Stark shift of difluoro(methoxy)methane at 5 kV/cm

Treat difluoro(methoxy)methane (SMILES COC(F)F), with the dihedral H–C–O–C near 50°, as a rigid rotor with principal axes a, b and c, ignoring nuclear spin and any torsion or inversion (whose tunnelling can average away a component of a real dipole). Its calculated dipole (B3LYP/def2-SVPD) is 2.41 D along the a axis, 0.25 D along the b axis and 1.67 D along the c axis. With no angular momentum about the field, a state is a function of the field's direction n = (x, y, z) in the frame (a, b, c). In GHz, with its rounded rotational constants, a coupling of 0.5034 per D·kV/cm and L = −i n×∇ on the unit sphere,

H = 9.4 L_x² + 4.06 L_y² + 3.06 L_z² − 6.07x − 0.63y − 4.2z.

Bound its lowest eigenvalue E, and how well 5 kV/cm orients the dipole. All claims are about this model, not about experiment.

Bounds, including derived ones and any figure marked "at least", are rounded outwards (lower ones down, upper ones up), and the field term's minimum is rounded down. Gaps and percentages come from the printed bounds.

The field term alone gives E ≥ −7.40823. To use the kinetic energy, take Barta's bound E ≥ min Hψ/ψ with ψ = exp(k·n). The linear part of this local energy is (7.12k_x − 6.07)x + (12.46k_y − 0.63)y + (13.46k_z − 4.2)z, and the rest is −9.4(n×k)_x² − 4.06(n×k)_y² − 3.06(n×k)_z². Cancelling the linear part, with k ≈ (0.853, 0.0506, 0.312), proves E ≥ −3.41. The better choice k = (0.61, 0.04, 0.257) has

Hψ/ψ ≈ −1.7268x − 0.1316y − 0.7408z − 0.2731x² + 0.1493xy + 1.273xz − 1.7595y² + 0.1933yz − 1.5258z².

Add 1.842(x² + y² + z² − 1), which is zero, and complete the squares:

1.569(x + 0.04759y + 0.4057z − 0.5503)² + 0.07896(y + 0.8402z − 0.313)² + 0.002285(z + 0.278)² − 2.325.

Done in exact fractions, this gives E ≥ −2.326.

From above, k = (0.72, 0.05, 0.28) has |⟨n⟩| = coth 2|k| − 1/(2|k|) = 0.448813, with |k| = 0.774145, and energy (0.448813/0.774145)(3.56·0.72² + 6.23·0.05² + 6.73·0.28² − 6.07·0.72 − 0.63·0.05 − 4.2·0.28). Hence E ≤ −1.848.

For a convergent ladder, keep the spherical harmonics up to J, and within the rest replace the field term by its minimum, about −7.40823. That lowers H and leaves only shell J + 1 coupled; higher shells lie above 3.06(J + 2)(J + 3) − 7.40823. At J = 0 the coupled levels solve E = −6.07²/[3(−0.288 − E)] − 0.63²/[3(5.052 − E)] − 4.2²/[3(6.052 − E)], and the bound is the least of all these.

J | lower | Ritz (upper) | gap/|E| | time
0 | −4.0 | 0 | 215% | 10 ms
1 | −1.90 | −1.77 | 7.0% | 5 ms
2 | −1.8631 | −1.8619 | 0.064% | 5 ms
3 | −1.8628971 | −1.8628937 | 0.00018% | 5 ms
4 | −1.8628968 | −1.8628967 | 5.4×10⁻⁶% | 7 ms

So the exponentials miss E by 25% from below and 0.80% from above, and the ladder passes them at J = 1 and J = 2. Second-order perturbation theory, −(6.07²/7.12 + 0.63²/12.46 + 4.2²/13.46)/3 = −2.172, is too low by at least 0.30. Harmonic libration about the field, with quanta 7.723 and 8.753, gives half their sum less 7.40823, or 0.83, too high by at least 2.6. Taken alone, the dipole along a gives [−1.5005, −1.5004], the dipole along b gives [−0.010612, −0.010611] and the dipole along c gives [−0.42728, −0.42727]; their sum is too low by at least 0.075.

E is concave in the field, and its slope against the relative field is −√(6.07² + 0.63² + 4.2²)⟨cos⟩, for the angle between dipole and field. At 4.95 and 5.05 kV/cm it is at least −1.83024 and −1.89576, against at most −1.86289 midway. So (−1.83024 + 1.86289)/0.01 ≤ √(6.07² + 0.63² + 4.2²)⟨cos⟩ ≤ (−1.86289 + 1.89576)/0.01, and for difluoro(methoxy)methane ⟨cos⟩ lies in [0.4407, 0.4437]. The last Ritz state has ⟨n⟩ = (0.422, 0.027, 0.166), uncertified, for a dipole along (0.819, 0.085, 0.567). The next eigenvalue of this H, 7.12 above E without a field, lies in [7.615011, 7.615012] by the last row's matrices, which is 9.47790 to 9.47791 above it.

Gaps and ratios use the printed bounds unless stated. Intermediate decimals and uncertified values are each rounded from full precision. The comparisons with E use the table's best bounds, which are tighter than the worked exponentials'.